Which solvable potential comes closest to a sum of two powers?

In the continuum in three dimensions, H = −∇² + V(r) (ħ = 1, mass ½), with V(r) = r³ + 4√r. With n radial nodes, bound the levels (n = 0, ℓ = 0), (n = 0, ℓ = 1), (n = 1, ℓ = 1) and (n = 2, ℓ = 0) by pointwise comparison with solvable potentials. Errors, in brackets, are relative to the kinetic energy.

Bounds are rounded outwards (lower ones down, upper ones up). Errors and the gap come from the printed numbers.

Let U be V plus the centrifugal term. If U − W ≥ c everywhere, min–max puts each level above c plus W's level, and U − W ≤ c puts it below. Each c is proved in interval arithmetic, for rounded parameters. Only some of the forms tried are listed. On each side the last is the best, leaving aside any that barely improves on a simpler one. Errors are measured from the middle of the node count's interval.

For n = 0, ℓ = 0, U = r³ + 4√r, and a validated node count gives 7.1988 < E < 7.1989, with a kinetic energy near 2.49.
- The oscillator form, W = s(s − 1)/r² + b²r², has the level b(4n + 2s + 1). With s = 1 and b = 1.85: W = 3.4225r² and U − W ≥ −0.041, tightest at r ≈ 0 and 2.1. Adding 1.85·3 ≈ 5.550 gives E ≥ 5.50 (68%).
- The Coulomb form, W = s(s − 1)/r² − b/r, has the level −b²/(2n + 2s)². With s = 1 and b = 2.53: W = −2.53/r and U − W ≥ 7.25, tightest at r ≈ 0.79. Adding −(2.53/2)² ≈ −1.6002 gives E ≥ 5.64 (63%).
- Pseudoharmonic, with s = 0.96 and b = 1.61: W = −0.0384/r² + 2.5921r² and U − W ≥ 2.3991, tightest at r ≈ 0.33 and 1.3. Adding 1.61·2.92 ≈ 4.7012 gives E ≥ 7.100 (4.0%).
- From below, the search found no gain from moving s away from 1 in the Coulomb form.
- The trigonometric Rosen–Morse form, W = s(s − 1)α²/sin²(αr) − bα cot(αr), has the level −b²/(2n + 2s)² + α²(n + s)² inside a wall at π/α. With α = 1.5, s = 1.3 and b = 2.11: W = 0.8775/sin²(1.5r) − 3.165 cot(1.5r) and U − W ≤ 4.483, tightest at r ≈ 0.44 and 1.3. Adding 1.95² − (2.11/2.6)² ≈ 3.144 gives E ≤ 7.63 (17%).
The gap is 21%. This is how far the two best curves lie from U:
r | 0.23 | 0.49 | 0.84 | 1.3 | 1.7
probability inside r | 2% | 15% | 50% | 87% | 98%
pseudoharmonic, below | 0.120 | 0.056 | 0.085 | 0.001 | 0.251
trigonometric Rosen–Morse, above | 1.417 | 0.015 | 0.176 | 0.003 | 1.887

For n = 0, ℓ = 1, U = r³ + 4√r + 2/r², and a validated node count gives 10.521 < E < 10.522, with a kinetic energy near 4.18.
- Pseudoharmonic, with s = 1.99 and b = 1.63: W = 1.9701/r² + 2.6569r² and U − W ≥ 2.282, tightest at r ≈ 1.4. Adding 1.63·4.98 ≈ 8.117 gives E ≥ 10.39 (3.1%).
- Trigonometric Rosen–Morse, with α = 1.1, s = 2.5 and b = 5.05: W = 4.5375/sin²(1.1r) − 5.555 cot(1.1r) and U − W ≤ 4.17, tightest at r ≈ 0.79 and 1.6. Adding 2.75² − (5.05/5)² ≈ 6.542 gives E ≤ 10.72 (4.7%).

For n = 1, ℓ = 1, U = r³ + 4√r + 2/r², and a validated node count gives 17.479 < E < 17.480, with a kinetic energy near 8.15.
- Oscillator, with s = 2 and b = 1.85: W = 2/r² + 3.4225r² and U − W ≥ −0.041, tightest at r ≈ 0 and 2.1. Adding 1.85·9 ≈ 16.650 gives E ≥ 16.60 (11%).
- Pseudoharmonic, with s = 1.99 and b = 1.71: W = 1.9701/r² + 2.9241r² and U − W ≥ 1.679, tightest at r ≈ 1.6. Adding 1.71·8.98 ≈ 15.356 gives E ≥ 17.03 (5.5%).
- Trigonometric Rosen–Morse, with α = 1, s = 2.6 and b = 6.91: W = 4.16/sin²(r) − 6.91 cot(r) and U − W ≤ 5.966, tightest at r ≈ 0.66 and 2.0. Adding 3.6² − (6.91/7.2)² ≈ 12.039 gives E ≤ 18.01 (6.5%).

For n = 2, ℓ = 0, U = r³ + 4√r, and a validated node count gives 21.142 < E < 21.143, with a kinetic energy near 10.3.
- Oscillator, with s = 1 and b = 1.85: W = 3.4225r² and U − W ≥ −0.041, tightest at r ≈ 0 and 2.1. Adding 1.85·11 ≈ 20.350 gives E ≥ 20.30 (8.2%).
- Pseudoharmonic, with s = 0.99 and b = 1.75: W = −0.0099/r² + 3.0625r² and U − W ≥ 1.275, tightest at r ≈ 1.8. Adding 1.75·10.98 ≈ 19.215 gives E ≥ 20.49 (6.3%).
- Trigonometric Rosen–Morse, with α = 1, s = 1.84 and b = 7.03: W = 1.5456/sin²(r) − 7.03 cot(r) and U − W ≤ 9.18, tightest at r ≈ 0.45 and 2.3. Adding 3.84² − (7.03/7.68)² ≈ 13.91 gives E ≤ 23.1 (19%).

By these comparisons, the step from (n = 1, ℓ = 1) up to (n = 2, ℓ = 0) is between 2.4 and 6.1, which proves their order.